Enclosing the natural occupation numbers of cyclopropenone

Cyclopropenone, C₃H₂O, is the planar ring C(O)–CH–CH, numbered 1 to 3 in that order, with O4 on C1. The ring atoms lie on a circle in the yz plane, with z pointing from its centre to C1 and numbers increasing from +z towards +y, and outside bonds are radial. Its bonds, and their symmetric copies, are C1–C2 = 1.44, C2–C3 = 1.35, C1–O4 = 1.20 and C–H = 1.09 Å. Ĥ is the Coulomb Hamiltonian of 4 π electrons (24 more are frozen) in 4 orbitals: π₁² π₂² of Hartree–Fock (RHF) in cc-pVDZ, and the 2 virtual π combinations closest to the STO-3G space. Its rounded integrals define a finite-basis problem, not the continuum one. Energies are in mEh, with totals counted from E(RHF) = −189.548 Eh. The Fock levels are π₁ −575 (38% on C1), π₂ −414 (42% on O4), π₃ 231 (50% each on C2 and C3) and π₄ 307 (62% on C1). Percentages are uncertified weights of orbitals on atoms and, below, of vectors in excitations i → a of the RHF determinant (only the largest are listed).

ψ is the lowest of 12 ¹A₁ states (in C₂v), and n₁ ≥ … ≥ n₄ are the eigenvalues of its spin-summed one-electron density matrix. Given sharp floors L under its energy and β under the next level, bound them from the energies E and occupations of trial states φ: the normalized Møller–Plesset wavefunctions through a given order. Bounds are rounded outwards. Widths are taken from the printed bounds; other table entries, intermediate steps and diagnostics use unrounded values.

As an exception, sums of occupations come from their rounded bounds. The margin (±) from Weyl's inequality is rounded up.

The second ¹A₁ level (86% π₂ → π₄), rounded down, is β = 410. A verified Cholesky factorization of Ĥ − β plus a rank-one term proves that only ψ lies below it (this step needs the whole matrix, and is not timed below). A converged Temple bound gives L ≈ −37.8021. By Eckart, the angle between φ and ψ has sin²θ ≤ (E − L)/(β − L). Half of any orbital's occupation is a probability, sin²α, and no measurement separates two states by more than their angle, so α moves by at most θ. By min–max this holds for each n_k.

Order 2 lies 1.6950 above L, so θ ≤ arcsin √(1.6950/447.802) ≈ 0.06157. Its n₃ = 0.0324 has α = 0.1275, so ψ's lies between 2 sin²(0.1275 − θ) and 2 sin²(0.1275 + θ), in [0.008, 0.071]. Its n₂ = 1.9637 has α = 1.4356, so ψ's lies between 2 sin²(1.4356 − θ) and 2 sin²(1.4356 + θ), in [1.923, 1.990]. Weyl's inequality with the trace distance gives only n₃ = 0.0324 ± 0.124, which does not even prove it positive. The last column divides by the uncertified true n₃ = 0.0513.
φ | dimension | ms to find φ | E − L | θ ≤ | true θ (uncertified) | n₂ of φ | of ψ | n₃ of φ | of ψ | width/n₃
RHF | 1 | <0.1 | 37.8 | 0.295 | 0.21 | 2 | [1.831, 2] | 0 | [0, 0.169] | 3.3
order 1 | 9 | <0.1 | 6.89 | 0.125 | 0.10 | 1.9811 | [1.903, 2] | 0.0158 | [0, 0.090] | 1.8
order 2 | 12 | 0.1 | 1.69 | 0.0616 | 0.053 | 1.9637 | [1.923, 1.990] | 0.0324 | [0.008, 0.071] | 1.2
order 3 | 12 | 0.1 | 0.449 | 0.0317 | 0.027 | 1.9543 | [1.933, 1.972] | 0.0418 | [0.025, 0.062] | 0.72
order 4 | 12 | 0.1 | 0.118 | 0.0163 | 0.014 | 1.9497 | [1.939, 1.960] | 0.0467 | [0.037, 0.057] | 0.39
order 6 | 12 | 0.2 | 0.00707 | 0.00398 | 0.0032 | 1.9463 | [1.9437, 1.9489] | 0.0503 | [0.0478, 0.0529] | 0.099
order 8 | 12 | 0.2 | 0.000329 | 0.000858 | 0.00062 | 1.9456 | [1.9449, 1.9462] | 0.0511 | [0.0505, 0.0517] | 0.023

With order 8's θ ≤ 0.000858:
occupation | φ's natural orbital | in φ | α | in ψ
n₁ | 87% π₁ | 1.96964 | 1.44728 | [1.96921, 1.97006]
n₂ | 87% π₂ | 1.94556 | 1.40505 | [1.9449, 1.9462]
n₃ | 100% π₃ | 0.05113 | 0.16058 | [0.0505, 0.0517]
n₄ | 100% π₄ | 0.03367 | 0.13012 | [0.03323, 0.03412]

The weak occupations, from n₃ on, add up to [0.0837, 0.0859], while 4 less the others gives [0.0837, 0.0859]. Between 0.02 and 1.98, a common rule for choosing active orbitals, lie n₁ to n₄, and provably no others. Lowering L by 0.1 would widen n₃ to [0.042, 0.062], by 1 to [0.025, 0.086] and by 10 to [0.0002, 0.1849].